The mixture A₃B₂C in a two-dimensional trap, with Gaussian forces

Three bosons A of mass 2, two bosons B of mass 2 and one particle C of mass 1 move in ℝ², each with p²/2m + ½mx² (ħ = ω = 1). A pair at distance r has V = −exp(−r²/2.25) for AA, V = exp(−r²/2.25) for AB, V = −3 exp(−r²/2.25) for AC, V = −2 exp(−r²/2.25) for BB and V = −2 exp(−r²/2.25) for BC. E is the ground-state energy.

Bounds, including those on the pairs' levels, are rounded outwards (lower ones down, upper ones up). The gap and percentages come from the printed numbers.

The total mass is 6 + 4 + 1 = 11. Post's identity makes H − 1 a sum of pair terms ½wp² + ½kr² + V, with k = mm′/11 and w = (m + m′)²/(11mm′). Bazley's projection certifies their levels.
pair | number | k | w | √(wk) | first order | level ≥
AA | 3 | 4/11 | 4/11 | 0.3636 | 0.3636 − 0.6923 | −0.3789
AB | 6 | 4/11 | 4/11 | 0.3636 | 0.3636 + 0.6923 | 0.9679
AC | 3 | 2/11 | 9/22 | 0.2727 | 0.2727 − 1.8000 | −2.0062
BB | 1 | 4/11 | 4/11 | 0.3636 | 0.3636 − 1.3846 | −1.1834
BC | 2 | 2/11 | 9/22 | 0.2727 | 0.2727 − 1.2000 | −1.1870
So E ≥ 1 − 3 × 0.3789 + 6 × 0.9679 − 3 × 2.0062 − 1.1834 − 2 × 1.1870 = −3.9053.

The internal kinetic energy of A₃ and B₂ can be reshared, since any normalized mix of pᵢ − P/N, pⱼ − P′/N′ and two species' relative momentum is conjugate to r, with P and P′ their total momenta. A share s from N bosons of total mass M gives like pairs w = 4s/M, and n unlike pairs √w = Σ√(s(N − 1)²/Mn) + √((M + M′)²/11MM′n). A gives 0.572 (was 6/11) to AA, 0.035 (was 4/11) to AB and 0.393 (was 1/11) to AC; B gives 0.057 (was 6/11) to AB, 0.654 (was 4/11) to BB and 0.289 (was 1/11) to BC (0.82 s to optimize).
pair | w, rounded down | √(wk) | first order | level ≥
AA | 0.572 × 2/3 ≥ 0.38133 | 0.3724 | 0.3724 − 0.6872 | −0.3652
AB | [√(0.035 × 1/9) + √(0.057 × 1/24) + √(25/396)]² ≥ 0.13130 | 0.2185 | 0.2185 + 0.7892 | 0.8936
AC | [√(0.393 × 2/9) + √(49/198)]² ≥ 0.62883 | 0.3381 | 0.3381 − 1.6424 | −1.7933
BB | 0.654 × 1 ≥ 0.65400 | 0.4877 | 0.4877 − 1.2531 | −0.9335
BC | [√(0.289 × 1/8) + √(25/88)]² ≥ 0.52282 | 0.3083 | 0.3083 − 1.1405 | −1.0928
Now E ≥ 1 − 3 × 0.3652 + 6 × 0.8936 − 3 × 1.7933 − 0.9335 − 2 × 1.0928 = −3.2330.

From above take exp(−½Σar²), with a = 0.65 for AA, 0.19 for AB, 0.59 for AC, 0.87 for BB and 0.42 for BC. A pair has ⟨r²⟩ = R and ⟨exp(−r²/2.25)⟩ = (1 + R/2.25)^(−1), where R is its resistance in a network of conductances a. Modes within A have stiffness 3 × 0.65 + 2 × 0.19 + 1 × 0.59 = 2.92 and within B have stiffness 3 × 0.19 + 2 × 0.87 + 1 × 0.42 = 2.73. Energies are rounded up.
pair | R | (1/2)a(1/m + 1/m′) | (1/2)kR | ⟨V⟩ | all such pairs
AA | 2/2.92 ≈ 0.6849 | 0.3250 | 0.1246 | −0.7666 | −0.9510
AB | (2/3)/2.92 + (1/2)/2.73 + 1/1.7097 ≈ 0.9964 | 0.0950 | 0.1812 | 0.6931 | 5.8158
AC | (2/3)/2.92 + 1/2.254 ≈ 0.6720 | 0.4425 | 0.0611 | −2.3100 | −5.4192
BB | 2/2.73 ≈ 0.732601 | 0.4350 | 0.1333 | −1.5087 | −0.9404
BC | (1/2)/2.73 + 1/1.5334 ≈ 0.8353 | 0.3150 | 0.0760 | −1.4585 | −2.1350
With the centre of mass, E ≤ −2.6298.

So −3.2330 ≤ E ≤ −2.6298. The gap 0.6032 is 3.4% of the trial state's Σ|⟨V⟩| = 17.8, and resharing closed 53% of Post's. Gaussians of the unrounded widths overshoot the reshared levels by totals of 0.0047 for AA, 0.2795 for AB, 0.0368 for AC, 0.0045 for BB and 0.0465 for BC, leaving 0.2312 for the trial state's extra kinetic energy and rounding. Attraction wins, as E is below the free 6. Without the trap this state has internal energy −5.559 or less, so some of the atoms bind by themselves.

Changing only AB gives:
V for AB | A's share to AB | Post | reshared | upper
−exp(−r²/2.25) | 0.28 | −11.987 | −11.823 | −11.754
0.5 exp(−r²/2.25) | 0.063 | −5.569 | −5.034 | −4.780
2 exp(−r²/2.25) | 0.079 | −1.660 | −1.126 | 1.121